Slowest relaxation of exchange of single quanta between equally spaced levels

N particles react by
A + C ⇌ 2B, k = 8 forward, 6 back
A + D ⇌ B + C, k = 1 forward, 3 back
A + E ⇌ B + D, k = 4 forward, 6 back
B + D ⇌ 2C, k = 1 forward, 4 back
B + E ⇌ C + D, k = 3 forward, 6 back
C + E ⇌ 2D, k = 4 forward, 2 back
at rates k·nn′/N, or k·n(n − 1)/N for like reactants. Bound the master equation's least nonzero decay rate Δ, over all compositions, as N → ∞.

All bounds are rounded outwards (lower ones down, upper ones up). The percentage width comes from the printed bounds.

Write dp/dt = −Hp/N. Detailed balance holds at A:B:C:D:E = 3:2:1:2:2, so H is similar to a sum of positive terms hᵢⱼ, one for each pair of particles. It conserves n(B) + 2n(C) + 3n(D) + 4n(E). Two particles: H = [[8,−12], [−8,12]] on AC,BB; H = [[1,−3], [−1,3]] on AD,BC; H = [[4,−6,0], [−4,7,−8], [0,−1,8]] on AE,BD,CC; H = [[3,−6], [−3,6]] on BE,CD; H = [[4,−4], [−4,4]] on CE,DD; and H = 0 on any other pair. So a pair term has norm 20.

Upper bounds. The fractions obey a′ = −8ac − ad − 4ae + 6b² + 3bc + 6bd, b′ = 16ac + ad + 4ae − 12b² − 3bc − 7bd − 3be + 4c² + 6cd, c′ = −8ac + ad + 6b² − 3bc + 2bd + 3be − 8c² − 6cd − 4ce + 2d², d′ = −ad + 4ae + 3bc − 7bd + 3be + 4c² − 6cd + 8ce − 4d², e′ = −4ae + 6bd − 3be + 6cd − 4ce + 2d². Near an equilibrium, linear observables are eigenfunctions up to an error of order 1/√N, so each nonzero eigenvalue x of the linearized dynamics is at least Δ. Among the species present, its matrix is minus the Jacobian. For absent species it is instead minus the rate matrix of one such particle in that background, which counts as lost when a reaction leaves two of them. A search for equilibria with low x gave these examples. By composition A:B:C:D:E,
1:0:0:0:0 has [[0,0,0,0,0], [0,0,0,0,0], [0,0,8,0,0], [0,0,0,1,0], [0,0,0,0,4]], x²(x − 1)(x − 4)(x − 8) = 0, so Δ ≤ 1.
0:0:0:0:1 has [[4,0,0,0,0], [0,3,0,0,0], [0,0,4,0,0], [0,0,0,0,0], [0,0,0,0,0]], x²(x − 3)(x − 4)² = 0, so Δ ≤ 3.
1944:216:18:6:1 has [[154,−2682,14904,648,7776], [−298,5283,−30636,−540,−7128], [138,−2553,16528,−2292,−576], [2,−15,−764,3612,−8568], [4,−33,−32,−1428,8496]]/2185, so Δ ≤ 1.002.
3:2:1:2:2 has [[18,−39,18,−9,12], [−26,71,−62,5,−6], [6,−31,66,−9,−2], [−6,5,−18,39,−26], [8,−6,−4,−26,22]]/10, x²(125x³ − 2700x² + 16705x − 30798) = 0, so Δ ≤ 3.520.
3:4:4:16:32 has [[176,−156,12,−21,12], [−208,316,−164,1,0], [16,−164,324,−51,4], [−112,4,−204,183,−56], [128,0,32,−112,40]]/59, x²(205379x³ − 3616759x² + 19120720x − 31307840) = 0, so Δ ≤ 3.422.

Lower bounds. H² sums products of pair terms that coincide (≥ 0), share one particle (T) or are disjoint (R ≥ 0). If T + tR ≥ κH for n particles and some fixed t, averaging over the n-subsets of N particles gives T + tR(n − 3)/(N − 3) ≥ κH(N − 2)/(n − 2). For large N the left side is at most H², so Δ ≥ κ/(n − 2). For n = 3, κ is the least generalized eigenvalue away from the zero mode. On the classes of connected states on which H acts:
AAC,ABB: H = [[16,−12], [−16,12]], T = [[128,−96], [−128,96]], κ = 8
AAD,ABC,BBB: H = [[2,−3,0], [−2,11,−36], [0,−8,36]], T = [[2,−27,108], [−18,243,−972], [16,−216,864]], κ(κ − 25) = 0, κ = 0
AAE,ABD,ACC,BBC: H = [[8,−6,0,0], [−8,8,−8,−6], [0,−1,24,−12], [0,−1,−16,18]], T = [[32,−30,0,36], [−40,41,−40,−36], [0,−5,384,−258], [8,−6,−344,258]], 5κ³ − 121κ² + 601κ − 572 = 0, κ = 1.250
ABE,ACD,BBD,BCC: H = [[7,−6,−12,0], [−3,15,−12,−6], [−4,−8,26,−8], [0,−1,−2,14]], T = [[48,18,−192,84], [9,127,−204,−54], [−64,−136,434,−152], [7,−9,−38,122]], 147κ³ − 4264κ² + 34771κ − 76542 = 0, κ = 3.577
ACE,ADD,BBE,BCD,CCC: H = [[16,−4,−12,−6,0], [−4,6,0,−3,0], [−8,0,18,−6,0], [−4,−2,−6,16,−24], [0,0,0,−1,24]], T = [[160,−44,−132,−42,0], [−44,18,66,−30,72], [−88,44,162,−102,144], [−28,−20,−102,199,−600], [0,2,6,−25,384]], 9κ⁴ − 341κ³ + 4149κ² − 16169κ − 1676 = 0, κ = −0.1010
ADE,BCE,BDD,CCD: H = [[5,−3,−12,0], [−1,10,−4,−12], [−4,−4,18,−8], [0,−3,−2,20]], T = [[32,15,−132,84], [5,84,−44,−220], [−44,−44,210,−136], [7,−55,−34,272]], 95κ³ − 2617κ² + 19975κ − 28493 = 0, κ = 1.841
AEE,BDE,CCE,CDD: H = [[8,−6,0,0], [−8,10,−8,−12], [0,−1,16,−4], [0,−3,−8,16]], T = [[32,−42,0,72], [−56,84,8,−172], [0,1,160,−84], [24,−43,−168,184]], 7κ³ − 158κ² + 891κ − 836 = 0, κ = 1.167
BEE,CDE,DDD: H = [[6,−6,0], [−6,10,−12], [0,−4,12]], T = [[18,−42,72], [−42,98,−168], [24,−56,96]], κ(κ − 11) = 0, κ = 0
CEE,DDE: H = [[8,−4], [−8,4]], T = [[32,−16], [−32,16]], κ = 4
That proves nothing.
For n = 4, t = 1, κ is the least generalized eigenvalue away from the zero mode. On the worst classes of connected states on which H acts:
AAAD,AABC,ABBB: H = [[3,−3,0], [−3,19,−36], [0,−16,36]], T + R = [[6,−54,108], [−54,614,−1260], [48,−560,1152]], κ² − 34κ + 16 = 0, κ = 17 − √273
AAAE,AABD,AACC,ABBC,BBBB: H = [[12,−6,0,0,0], [−12,9,−8,−6,0], [0,−1,40,−12,0], [0,−2,−32,26,−72], [0,0,0,−8,72]], T + R = [[96,−60,0,36,0], [−120,84,−80,−90,432], [0,−10,1280,−546,864], [24,−30,−1456,1224,−5616], [0,16,256,−624,4320]], 7κ⁴ − 736κ³ + 20882κ² − 161192κ + 230976 = 0, κ = 1.846
BEEE,CDEE,DDDE: H = [[9,−6,0], [−9,14,−12], [0,−8,12]], T + R = [[54,−84,72], [−126,228,−216], [72,−144,144]], κ² − 18κ + 24 = 0, κ = 9 − √57
So Δ ≥ 0.238.

Lower bounds on Δ as n grows. Knabe's version uses only the n-particle gap ε and the pair term's norm, and the other columns are κ/(n − 2):
n | largest matrix | gap ε of H ≥ | Knabe (ε − 20)/(n − 2) | t = 0 | t = 1 | t = 100 | seconds
3 | 5 | 4.394 | none | fails (≈ −0.10) | fails (≈ −0.10) | fails (≈ −0.10) | 0.03
4 | 8 | 4.979 | none | 0.238 | 0.238 | 0.238 | 0.1
5 | 12 | 5.674 | none | 0.382 | 0.382 | 0.382 | 0.1
7 | 24 | 7.254 | none | 0.549 | 0.549 | 0.549 | 0.2
10 | 55 | 9.869 | none | 0.678 | 0.678 | 0.678 | 0.5
15 | 150 | 14.51 | none | 0.750 | 0.755 | 0.761 | 2

So 0.761 ≤ Δ ≤ 1, a width of 24% of the upper bound. A worst state (uncertified) at n = 15, t = 100 has mean composition 86:8:<1:5:1%, against 100:0:0:0:0% for the best equilibrium above.